Is there a bond in the 4fφ state of OHe⁹⁺?

An electron in ℝ³ has H = −½Δ − 8/r_A − 2/r_B in atomic units, with A and B fixed R apart. In ξ = (r_A+r_B)/R and η = (r_B−r_A)/R, the level that becomes 4f in the united atom, 4fφ, has axial angular momentum m = 3, no node in ξ and no node in η. With its energy E(R), does W = E + 16/R have a well, or dip under its limit at infinite R?

Bounds are rounded outwards (lower ones down, upper ones up), with R²E rounded down and distances after "good to" up. The percentage and the limit on t come from the printed numbers, and are rounded down.

At large R, 4fφ becomes A's n = 4 parabolic state with n₁ = 0, n₂ = 0, at −2. There W ≈ −2 + 14/R + 15/(4R³) (uncertified), which repels at long range through the charges 2 and 7 of the fragments.

With E = −2p²/R², 2r_Ar_B(H−E) is the sum of X = −∂(ξ²−1)∂ + 9/(ξ²−1) + p²(ξ²−1) − 10Rξ on ξ > 1 and Y = −∂(1−η²)∂ + 9/(1−η²) + p²(1−η²) − 6Rη on |η| < 1. X's lowest eigenvalue α and Y's lowest β grow with p and cancel at the level, so 4fφ lies above a trial energy exactly when α + β > 0 there. On Laguerre and Legendre series, X and Y are diagonal plus a sum of squares. Dropping the squares beyond a cut gives exact floors under α and β, and zeroing the coefficients beyond it gives ceilings. At R = 33, cuts at N Laguerre and L Legendre terms give:
N | L | W ≥ | W ≤ | above −2?
2 | 12 | −3.282 | −1.424 | undecided
2 | 14 | −2.427 | −1.515 | undecided
2 | 16 | −1.808 | −1.557 | yes
2 | 18 | −1.609 | −1.571 | yes
2 | 20 | −1.580 | −1.574 | yes
2 | 23 | −1.576 | −1.575 | yes

By the virial theorem the product RE falls as R grows, with slope −⟨−½Δ⟩. So a floor under E at R keeps W ≥ −2 inwards as far as (RE + 16)/(−2). From R = 40:
E(40) ≥ −2.05, so RW ≥ 40×(−2.05) + 16 = −66, good to 33.
E(33) ≥ −2.07, so RW ≥ 33×(−2.07) + 16 = −52.31, good to 26.2.
E(26.2) ≥ −2.08, so RW ≥ 26.2×(−2.08) + 16 = −38.496, good to 19.3.
E(19.3) ≥ −2.11, so RW ≥ 19.3×(−2.11) + 16 = −24.723, good to 12.4.
E(12.4) ≥ −2.16, so RW ≥ 12.4×(−2.16) + 16 = −10.784, good to 5.4.
E(5.4) ≥ −2.36, so RW ≥ 5.4×(−2.36) + 16 = 3.256, which isn't negative.
These 6 steps (50 ms) prove W ≥ −2 for all R ≤ 40. They exclude neither a well above −2 nor one beyond 40. The 14/R alone would allow steps of 14/2 ≈ 7; the first is 7, and the shortest but the last 6.8.

As the lowest level of its symmetry, 4fφ also has a concave R²E, since in lengths scaled by R it is the minimum of expectation values that are linear in R. So its chords are floors, and 4 of them (with coefficients shown rounded) do the same work:
0 to 5: R²E from 0 to −59.41, so W ≥ 4.118/R ≥ 0.8236
5 to 10: R²E from −59.41 to −219.67, so W ≥ 100.85/R² − 16.052/R ≥ −0.5967
10 to 20: R²E from −219.67 to −839.83, so W ≥ 400.49/R² − 46.016/R ≥ −1.3219
20 to 40: R²E from −839.83 to −3279.91, so W ≥ 1600.25/R² − 106.004/R ≥ −1.7555

At R = 33, E ≤ −2.0605 lies at least 0.0605 under −2, which is at least 12.4% of the repulsion 16/33. Multiplying both charges by t and dividing R by t multiplies E by t² and the repulsion by t³, so 4fφ would dip under its limit for t < 0.124.